Ground state of a quantum tree with seven Dirichlet ends

The wires are BE, DF, EG, FH, HK, IJ, KM, DO, EO, GO, IO of length 1; AB, BC, BD, HI, JL, KN, FO, GO, JO of length 2. On each, the Hamiltonian is −d²/dx². At an end marked O, ψ = 0. At the vertices A to N, ψ is continuous and its outgoing slopes add up to zero. Bound the lowest level λ₁.

Bounds are rounded outwards (lower ones down, upper ones up), and the tabulated energies are rounded up. Gaps come from the printed bounds.

The total length is 29, and cutting AB, BC, HK, JL, KM or KN would isolate a part from O, so rearrangement onto an interval with one free end gives λ₁ ≥ π²/3364 ≥ 0.00293.

The torsion function w solves −w″ = 1. Its vertex values, named after the vertices, obey Σ(own − neighbour's)/ℓ = Σℓ/2, summed over a vertex's wires, of lengths ℓ:

A − B = 2
−A + 5B − C − D − 2E = 7
−B + C = 2
−B + 5D − 2F = 4
−2B + 6E − 2G = 3
−2D + 5F − 2H = 4
−2E + 5G = 4
−2F + 5H − I − 2K = 4
−H + 5I − 2J = 4
−2I + 4J − L = 5
−2H + 5K − 2M − N = 4
−J + L = 2
−2K + 2M = 1
−K + N = 2

So (A, B, C, D, E, F, G, H, I, J, K, L, M, N) = (4390, 3514, 4390, 2246, 1739, 2982, 1046, 4333, 2217, 2500, 5866, 3376, 6085, 6742)/438.

wire | ℓ | w, with x from the first end | maximum | ∫w | ∫w²
AB | 2 | 2195/219 − x²/2 | 10.02 at A | 18.712 | 175.8
BC | 2 | 1757/219 + 2x − x²/2 | 10.02 at C | 18.712 | 175.8
BD | 2 | 1757/219 − 98x/219 − x²/2 | 8.023 at B | 13.817 | 96.9
BE | 1 | 1757/219 − 778x/219 − x²/2 | 8.023 at B | 6.080 | 38.3
DF | 1 | 1123/219 + 955x/438 − x²/2 | 6.808 at F | 6.051 | 36.9
EG | 1 | 1739/438 − 79x/73 − x²/2 | 3.970 at E | 3.263 | 10.9
FH | 1 | 497/73 + 785x/219 − x²/2 | 9.893 at H | 8.434 | 71.9
HI | 2 | 4333/438 − 310x/219 − x²/2 | 9.893 at H | 15.621 | 125.9
HK | 1 | 4333/438 + 4x − x²/2 | 13.39 at K | 11.726 | 138.5
IJ | 1 | 739/146 + 251x/219 − x²/2 | 5.708 at J | 5.468 | 29.9
JL | 2 | 1250/219 + 2x − x²/2 | 7.708 at L | 14.082 | 99.9
KM | 1 | 2933/219 + x − x²/2 | 13.89 at M | 13.726 | 188.4
KN | 2 | 2933/219 + 2x − x²/2 | 15.393 at N | 29.452 | 434.4
DO | 1 | 1123/219 − 2027x/438 − x²/2 | 5.128 at D | 2.647 | 9.2
EO | 1 | 1739/438 − 760x/219 − x²/2 | 3.970 at E | 2.068 | 5.6
FO | 2 | 497/73 − 351x/146 − x²/2 | 6.808 at F | 7.475 | 35.7
GO | 1 | 523/219 − 827x/438 − x²/2 | 2.388 at G | 1.277 | 2.1
GO | 2 | 523/219 − 85x/438 − x²/2 | 2.388 at G | 3.055 | 5.7
IO | 1 | 739/146 − 333x/73 − x²/2 | 5.062 at I | 2.614 | 9.0
JO | 2 | 1250/219 − 406x/219 − x²/2 | 5.708 at J | 6.374 | 25.8

For a positive function, the least value of −w″/w is a lower bound (Barta), so λ₁ ≥ 1/max w ≥ 0.06496. As a trial state, w gives λ₁ ≤ ∫w/∫w² ≈ 190.7/1717, at most 0.1111.

Grounding one more vertex (ψ = 0 there) gives a lowest level of at most λ₂. The new torsion function peaks at 15.03 for A, 14.53 for B, 15.03 for C, 13.26 for D, 15.08 for E, 52/5 for F, 444/29 for G, 9.077 for H, 12.90 for I, 14.14 for J, 9.341 for K, 14.85 for L, 9.541 for M and 9.618 for N. With H grounded it has A = 2469/272, B = 1925/272, C = 2469/272, D = 821/272, E = 981/272, F = 273/136, G = 305/136, I = 26/11, J = 43/11, K = 7/2, L = 65/11, M = 4, N = 11/2 and peaks at A and at C, so Barta gives λ₂ ≥ 0.110.

With more digits, the energy of w is 190.66/1716.6 ≈ 0.11107, and its variance is 29/1716.6 − 0.11107² ≈ 0.00456. Temple's inequality needs λ₂ above that energy, so 0.11 is of no use with w. Each further step solves −v″ = w and replaces w by v. The table gives its energy and variance, and Temple's bound both with λ₂ ≥ 0.11 and with λ₂ ≥ 0.149, which an exact count of levels proves.

step | upper | variance | lower, with 0.11 | with 0.149 | smaller gap/upper | time so far
1 | 0.1111 | 0.00456 | no bound | no bound | – | <1 ms
2 | 0.10084 | 0.000294 | 0.0687 | 0.0947 | 6.1% | 4 ms
3 | 0.09844 | 8.65×10⁻⁵ | 0.09095 | 0.09672 | 1.7% | 7 ms
4 | 0.097579 | 3.204×10⁻⁵ | 0.09499 | 0.09695 | 0.64% | 10 ms

With the bound on λ₂ at 1.53 times the last energy, this converges slowly. On a wire of length ℓ, a solution of energy k² is fixed by its end values, which allows an exact count. The number of levels below k² is Σ⌊kℓ/π⌋ plus the number of negative Gaussian pivots of the vertex matrix with diagonal Σ cot kℓ and off-diagonals −1/sin kℓ.

Here every kℓ is below π, so only the pivots count.

k | pivots, A to N | count
0.3114 | 1.39, 5.17, 0.824, 6.65, 5.34, 5.85, 5.56, 5.77, 7.10, 4.39, 5.58, 0.718, 1.18, 0.00041 | 0
0.3115 | 1.39, 5.17, 0.824, 6.64, 5.34, 5.85, 5.56, 5.77, 7.09, 4.39, 5.58, 0.717, 1.18, −0.00035 | 1

The count alone gives 0.096969 ≤ λ₁ ≤ 0.097033.